Can H₆⁵⁺ as a piece of the diamond lattice hold together at any size?

Nuclei 1–6, each of charge 1, are fixed at (0,0,3), (1,1,2), (2,0,1), (3,1,0), (4,2,1) and (5,3,0), in units of a/√3. An electron in ℝ³, at distances r₁, …, r₆ from them, has H = −½Δ − 1/r₁ − … − 1/r₆ in atomic units. Does its ground energy E(a), plus the nuclear repulsion, ever fall below hydrogen's −0.5? If the charges are multiplied by t, below which t* does some size fall under the scaled atom's −0.5t²?

Bounds are rounded outwards (lower ones down, upper ones up), with coefficients of −1/a² rounded up and sizes after "up to" rounded down. The gap comes from the printed bounds.

The point group C₂ makes the sites within {1,6}, {2,5} and {3,4} equivalent. The repulsion is u/a with u = 5/1 + 4/1.63 + 1/1.91 + 2/2.52 + 2/2.83 + 1/3.79, which with exact distances is between 9.73 and 9.74. So H₆⁵⁺ can be bound only where B = a(−0.5 − E) exceeds u.

Large a. For any vector field F, ‖∇ψ + Fψ‖² ≥ 0 shows that E is above the least value of W = potential + ½div F − ½F². Take F radial, of size Z(1 − r²/(0.5a)²), within 0.5a of each nucleus Z, and zero elsewhere. There the other charges Z′, at distances xa, attract by at most Φ/a + Gr/a², with Φ = Σ Z′/x and G = Σ Z′/(x(x − 0.5)). So W ≥ −Z²/2 − Φ/a − Gr/a² + (Z²r²/2 − 2Zr)/(0.5a)². Minimizing over r leaves −Z²/2 − Φ/a − (2 + 0.25G/Z)²/(0.5a²). Outside, W is harmonic, and it jumps up on leaving a sphere, so it is no lower. With exact distances and Φ and G rounded up, E is above the least of these:
site 1: Φ = 1/1 + 1/1.63 + 1/2.52 + 1/2.83 + 1/3.79 ≈ 2.63 and G = 1/(1×0.5) + 1/(1.63×1.13) + 1/(2.52×2.02) + 1/(2.83×2.33) + 1/(3.79×3.29) ≈ 2.97, giving −0.5 − 2.63/a − 15.1/a²;
site 2: Φ = 2/1 + 1/1.63 + 1/1.91 + 1/2.83 ≈ 3.49 and G = 2/(1×0.5) + 1/(1.63×1.13) + 1/(1.91×1.41) + 1/(2.83×2.33) ≈ 5.07, giving −0.5 − 3.49/a − 21.4/a²;
site 3: Φ = 2/1 + 2/1.63 + 1/2.52 ≈ 3.63 and G = 2/(1×0.5) + 2/(1.63×1.13) + 1/(2.52×2.02) ≈ 5.28, giving −0.5 − 3.63/a − 22.1/a².

Small a. E rises with a (Lieb–Simon) from the united atom's −18, so B ≤ u up to a = 9.73/17.5 ≥ 0.55. Birman–Schwinger floors carry that on. They keep 3 shells of Sturmians a site, and overstate the attraction by giving all later shells the next one's strength, 1/4:
E(0.55) ≥ −6.36 covers a ≤ 9.73/5.86, so up to 1.6.
E(1.6) ≥ −3.26 covers a ≤ 9.73/2.76, so up to 3.5.
E(3.5) ≥ −2.55 covers a ≤ 9.73/2.05, so up to 4.7.
From 4.7 on, the large-a formula gives B ≤ 8.4 ≤ 9.73. So no size of this H₆⁵⁺ is bound. With 1 and 2 shells the steps only get to 1.7 and 3.1. It takes 3 steps with 3 shells (60 ms) and 2 steps with 4 shells (70 ms).

Charges times t, at size a/t, have t² times the energy and t³ times the repulsion, so t* = sup B/u. (Below it the cluster beats one atom and bare nuclei, though it may still break up in other ways.) The floors below use 9 shells, or where starred Neumann bracketing with a sphere around each nucleus. Between rows E rises, and a²E lies above its chord, being a minimum of functions linear in a. That gives a ceiling on B throughout the stretch from the row before. The last column, from Gaussians, is uncertified.
a | E ≥ | B ≤ | B ≤, throughout | B ≈
0.5 | −6.674 | 3.09 | 3.34 | 3.09
1 | −4.193 | 3.70 | 3.70 | 3.69
1.5 | −3.115 | 3.93 | 3.93 | 3.91
2 | −2.507 | 4.02 | 4.02 | 4.00
2.5 | −2.117 | 4.05 | 4.05 | 4.01
3 | −1.849 | 4.05 | 4.06 | 3.99
4 | −1.515 | 4.06 | 4.10 | 3.89
5 | −1.334 | 4.17 | 4.18 | 3.80
6 | −1.237 | 4.43 | 4.43 | 3.72
8 | −1.159 | 5.28 | 5.28 | 3.65
10 | −1.073* | 5.73 | 5.73 | 3.63
12 | −0.9465* | 5.36 | 5.73 | 3.63
Beyond 12, the large-a formula gives B ≤ 5.48. At a = 2 a Sturmian trial function has E ≤ −2.479, so B reaches 3.95. The ceiling 5.73 comes from 10 ≤ a ≤ 12, where B is really about 3.63, so most of the slack there is in the floors. So 3.95/9.74 ≤ t* ≤ 5.73/9.73, or t* is in [0.405, 0.589], a gap of 45% of the lower end.